Critical couplings of the tail 1/r⁴ with interior 2 − r in four dimensions, from Birman–Schwinger traces

In the continuum in four dimensions, H = −∇² − g v(r) (ħ = 1, mass ½), with v(r) = 2 − r for r < 1 and v(r) = 1/r⁴ beyond. Bound states with ℓ = 0 appear at couplings g₁ < g₂ < …. Bound the first two from the sums Tₙ = Σⱼ gⱼ⁻ⁿ, then repeat for ℓ = 1 and for ℓ = 2.

Bounds are rounded outwards (lower ones down, upper ones up). Percentages come from the printed numbers.

At zero energy and r < 1 the radial function is f, with f″ + 3f′/r = −g v f and f(0) = 1, and for r > 1 the decaying radial function is h/r², with h″ − h′/r = −g v h and h(∞) = 1. They match when the Jost function D(g) = f h + (f′h − f h′)/2, at r = 1, vanishes. In f = Σ(−g)ⁿfₙ and h = Σ(−g)ⁿhₙ, each order multiplies by v and then turns r^p into r^(p+2)/((p + 2)(p + 4)) inside, and r^(−p) into r^(2−p)/((p − 2)p) outside. With D = Σ(−g)ⁿdₙ:

f₁ = r²/4 − r³/15 and h₁ = 1/(8r²), so at r = 1, f₁ = 11/60, f₁′ = 3/10, h₁′ = −1/4
d₁ = 1/3 + 1/4 = 7/12 ≈ 0.5833333
f₂ = r⁴/48 − 23r⁵/2100 + r⁶/720 and h₂ = 1/(192r⁴), so at r = 1, f₂ = 71/6300, f₂′ = 31/840, h₂′ = −1/48
d₂ = 107/3600 + 31/480 + 1/64 = 1583/14400 ≈ 0.1099306
f₃ = r⁶/1152 − 359r⁷/529200 + 173r⁸/1008000 − r⁹/71280 and h₃ = 1/(9216r⁶), so at r = 1, f₃ = 30323/87318000, f₃′ = 28381/16632000, h₃′ = −1/1536
d₃ = 15247/12700800 + 1033/201600 + 7/1920 + 1/2304 = 264287/25401600 ≈ 0.01040434
d₄ ≈ 0.0005957908, d₅ ≈ 0.00002292344, d₆ ≈ 6.342050×10⁻⁷

Decimals are shown rounded, and later steps use unrounded values. D is the determinant Π(1 − g/gⱼ) of a positive kernel, so T₁ = d₁, T₂ = d₁T₁ − 2d₂, and so on by Newton's identities:

T₂ = 49/144 − 1583/7200 = 289/2400 ≈ 0.1204167
T₃ = 2023/28800 − 11081/172800 + 264287/8467200 = 439/11760 ≈ 0.03732993
T₄ ≈ 0.02177579 − 0.01323747 + 0.006069201 − 0.002383163 ≈ 0.01222436
T₅ ≈ 0.004047106, T₆ ≈ 0.001343198

Positivity means Tₙ^(−1/n) < g₁ < Tₙ₋₁/Tₙ. By Bonferroni's inequalities, the first zero of D cut off at order n is a lower bound for odd n and an upper one for even n. A validated node count gives 3.010662 < g₁ < 3.010663, and brackets give each printed bound's relative error, from the middle of that interval.

n | Tₙ^(−1/n) | Tₙ₋₁/Tₙ | zero at order n
1 | 1.71 (43%) | none | 1.71 (43%)
2 | 2.88 (4.3%) | 4.85 (61%) | none
3 | 2.992 (0.62%) | 3.23 (7.3%) | 2.80 (7.0%)
4 | 3.0074 (0.11%) | 3.054 (1.4%) | 3.049 (1.3%)
5 | 3.01003 (0.021%) | 3.0206 (0.33%) | 3.0076 (0.10%)
6 | 3.01053 (0.0044%) | 3.0131 (0.081%) | 3.01086 (0.0066%)

Four traces also define a 2×2 Ritz problem, (T₁ − gT₂)(T₃ − gT₄) = (T₂ − gT₃)², or g² − 33.57922g + 92.69142 = 0. Its roots G₁ ≈ 3.0346 and G₂ ≈ 30.545 give g₁ ≤ 3.035, 1.8 times closer than T₃/T₄, and g₂ ≤ 30.6. Taking G₂⁻⁴ ≈ 1.15×10⁻⁶ out of T₄ raises that trace's bound from 3.007415 to g₁ ≥ 3.007486, which removes 2.2% of its error. Taking G₁⁻² ≈ 0.10859 out of T₂ gives g₂ ≥ 9.1, which is 24% below the node count's g₂ ≈ 11.960.

For ℓ = 1, the divisors are (p + 2)(p + 6) and (p − 2)(p + 2), and D = f h + (f′h − f h′)/4:
f₁ = r²/6 − r³/21 and h₁ = 1/(12r²), so at r = 1, f₁ = 5/42, f₁′ = 4/21, h₁′ = −1/6
d₁ = 1/6 + 1/8 = 7/24 ≈ 0.2916667
f₂ = r⁴/96 − 11r⁵/1890 + r⁶/1260 and h₂ = 1/(384r⁴), so at r = 1, f₂ = 163/30240, f₂′ = 131/7560, h₂′ = −1/96
d₂ = 7/720 + 19/1008 + 1/192 = 227/6720 ≈ 0.03377976
f₃ = r⁶/2880 − 667r⁷/2328480 + r⁸/12960 − r⁹/147420 and h₃ = 1/(23040r⁶), so at r = 1, f₃ = 23819/181621440, f₃′ = 823/1297296, h₃′ = −1/3840
d₃ = 23/79380 + 751/725760 + 1/1344 + 1/9216 = 14747/6773760 ≈ 0.002177077
d₄ ≈ 0.00009054678
T₂ = 49/576 − 227/3360 = 353/20160 ≈ 0.01750992
T₃ = 353/69120 − 227/23040 + 14747/2257920 = 12097/6773760 ≈ 0.001785862
T₄ ≈ 0.0005208764 − 0.0005914810 + 0.0006349809 − 0.0003621871 ≈ 0.0002021892
Then g² − 78.91852g + 610.4562 = 0, so 8.386 ≤ g₁ ≤ 8.70 and, from T₃, 15.5 ≤ g₂ ≤ 70.3.

For ℓ = 2, the divisors are (p + 2)(p + 8) and (p − 2)(p + 4), and D = f h + (f′h − f h′)/6:
f₁ = r²/8 − r³/27 and h₁ = 1/(16r²), so at r = 1, f₁ = 19/216, f₁′ = 5/36, h₁′ = −1/8
d₁ = 1/9 + 1/12 = 7/36 ≈ 0.1944444
f₂ = r⁴/160 − 43r⁵/11880 + r⁶/1944 and h₂ = 1/(640r⁴), so at r = 1, f₂ = 269/85536, f₂′ = 89/8910, h₂′ = −1/160
d₂ = 187/38880 + 91/10368 + 1/384 = 1259/77760 ≈ 0.01619084
f₃ = r⁶/5760 − 641r⁷/4324320 + 71r⁸/1710720 − r⁹/262440 and h₃ = 1/(46080r⁶), so at r = 1, f₃ = 66277/1050809760, f₃′ = 10067/33359040, h₃′ = −1/7680
d₃ = 7331/64665216 + 1879/5132160 + 11/41472 + 1/23040 = 31853/40415760 ≈ 0.0007881331
d₄ ≈ 0.00002565416
T₂ = 49/1296 − 1259/38880 = 211/38880 ≈ 0.005426955
T₃ = 1477/1399680 − 8813/2799360 + 31853/13471920 = 11701/43110144 ≈ 0.0002714210
T₄ ≈ 0.000052776313 − 0.000087866975 + 0.000153248111 − 0.000102616639 ≈ 0.00001554081
Then g² − 145.1593g + 2186.009 = 0, so 15.92 ≤ g₁ ≤ 17.07 and, from T₃, 24.2 ≤ g₂ ≤ 128.1.

In these two cases node counts give g₁ ≈ 8.4376 and 16.155, and g₂ ≈ 21.992 and 34.505, so g₂/g₁ goes from 3.97 to 2.61 and 2.14. Bargmann's 1/T₁ now falls short of g₁ by 59% and 68%, and T₂^(−1/2) by 10% and 16%. These intervals don't order the second ℓ = 0 level and the first ℓ = 2 level, which the node count puts at g ≈ 11.960 and 16.155.